The lowest band of a two-dimensional electron in a reversing magnetic field

H = −∂²/∂x² + (−i∂/∂y − A(x))² + V(x) acts in the continuum plane. The field B = A′ is −1 for x < 0, 1 for 0 < x < 1 and 1 for x > 1, and A(0) = 0. V is −0.5 for 0 < x < 1, and otherwise 0. Enclose E, the bottom of the spectrum.

Bounds are rounded outwards (lower ones down, upper ones up), and the least values of G and the parabolas' minima are rounded down. Gaps come from the printed numbers.

Here A = −x, x and x in turn. For ψ = e^(iky)f(x), the potential for f is (A − k)² + V, with lowest level E(k). The commutator of the two velocities gives H ≥ B + V ≥ −1. Dropping the field altogether gives −0.054.

From above, take f = 25 − 4x² on −2.5 < x < 2.5, and 0 elsewhere.
x | ∫f² | ∫f′² | ∫Af² | ∫A²f²
−2.5 to 0 | 2500/3 | 1000/3 | 15625/24 | 15625/21
0 to 1 | 8423/15 | 64/3 | 1591/6 | 3583/21
1 to 2.5 | 1359/5 | 312 | 3087/8 | 4014/7
The best k is ⟨A⟩ ≈ 0.78125, with energy 0.40000 + 0.89286 − 0.61035 − 0.16846 (the last from V), so E ≤ 0.515.

At k = 0.7, for any continuous F, expanding ∫(f′ + Ff)² ≥ 0 bounds E(k) by the least of G = F′ − F² + (A − 0.7)² + V.
x | F | G | least
below −1.5 | 0.14 + 0.8x | 1.2704 + 1.176x + 0.36x² | 0.310
−1.5 to −1.25 | 0.14 + 0.8x | 1.2704 + 1.176x + 0.36x² | 0.316
−1.25 to −1 | 0.09 + 0.76x | 1.2419 + 1.2632x + 0.4224x² | 0.322
−1 to −0.75 | 0.01 + 0.68x | 1.1699 + 1.3864x + 0.5376x² | 0.321
−0.75 to −0.5 | −0.08 + 0.56x | 1.0436 + 1.4896x + 0.6864x² | 0.312
−0.5 to −0.25 | −0.16 + 0.4x | 0.8644 + 1.528x + 0.84x² | 0.310
−0.25 to 0 | −0.22 + 0.16x | 0.6016 + 1.4704x + 0.9744x² | 0.294
0 to 0.25 | −0.22 + 0.6x | 0.5416 − 1.136x + 0.64x² | 0.297
0.25 to 0.5 | −0.27 + 0.8x | 0.7171 − 0.968x + 0.36x² | 0.323
0.5 to 0.75 | −0.33 + 0.92x | 0.8011 − 0.7928x + 0.1536x² | 0.292
0.75 to 1 | −0.48 + 1.12x | 0.8796 − 0.3248x − 0.2544x² | 0.300
1 to 1.25 | 0.64x | 1.13 − 1.4x + 0.5904x² | 0.300
1.25 to 1.5 | 0.64x | 1.13 − 1.4x + 0.5904x² | 0.302
above 1.5 | −0.39 + 0.9x | 1.2379 − 0.698x + 0.19x² | 0.596
So E(0.7) ≥ 0.292, against an uncertified estimate of 0.399.

Outside −2.5 ≤ k ≤ 3.5, |A − k| ≥ 2.5 for 0 ≤ x ≤ 1. Any zero of A − k then has 2.5 magnetic lengths of uniform field on each side. Cut out with Neumann ends, that oscillator starts above 0.98|B|, and the potential is higher everywhere else, so E(k) ≥ 0.98. In between, E(k) − k² is a minimum of functions linear in k, so it's concave and lies above its chords. Fine step potentials bound E(k) at each node:
k | E(k) ≥ | parabola below E back to the last node (rounded) | its minimum
−2.5 | 9.217 | – | –
0.3 | 0.520 | k² − 0.9061k + 0.7018 | 0.520 at 0.3
0.6 | 0.407 | k² − 1.2767k + 0.8130 | 0.407 at 0.6
0.7 | 0.398 | k² − 1.3900k + 0.8810 | 0.397 at 0.70
0.77 | 0.400 | k² − 1.4414k + 0.9170 | 0.397 at 0.721
1 | 0.448 | k² − 1.5613k + 1.0093 | 0.399 at 0.78
1.3 | 0.582 | k² − 1.8533k + 1.3013 | 0.448 at 1
2.1 | 0.939 | k² − 2.9538k + 2.7319 | 0.550 at 1.48
3.5 | 0.999 | k² − 5.5571k + 8.1990 | 0.478 at 2.78
The weakest stretch, 0.7 to 0.77, gives E ≥ 0.397.

Finite elements at k = 0.714 give E ≤ 0.398723. Adding nodes where the bound is weakest, with each E(k) bounded to five places:
nodes | weakest k | lower | gap/max abs(B) | seconds
2 | 1.18 | −4.4 | 4.8 | 0.8
4 | 0.50 | 0.20 | 0.20 | 1
7 | 0.77 | 0.3942 | 0.0045 | 2
10 | 0.71 | 0.398637 | 8.6e-5 | 3
With 10 nodes, the parabolas stay above the unrounded upper bound outside [0.7, 0.77], so any minimizing k lies there.

At k = 0.714, ⟨x⟩ ≈ 0.14, ⟨(A − k)²⟩ ≈ 0.265 and E″ ≈ 1.3, and the regions hold 0.4228, 0.4170 and 0.1602 of the state (uncertified). The band dips at least 0.601 below the bulk Landau level 1.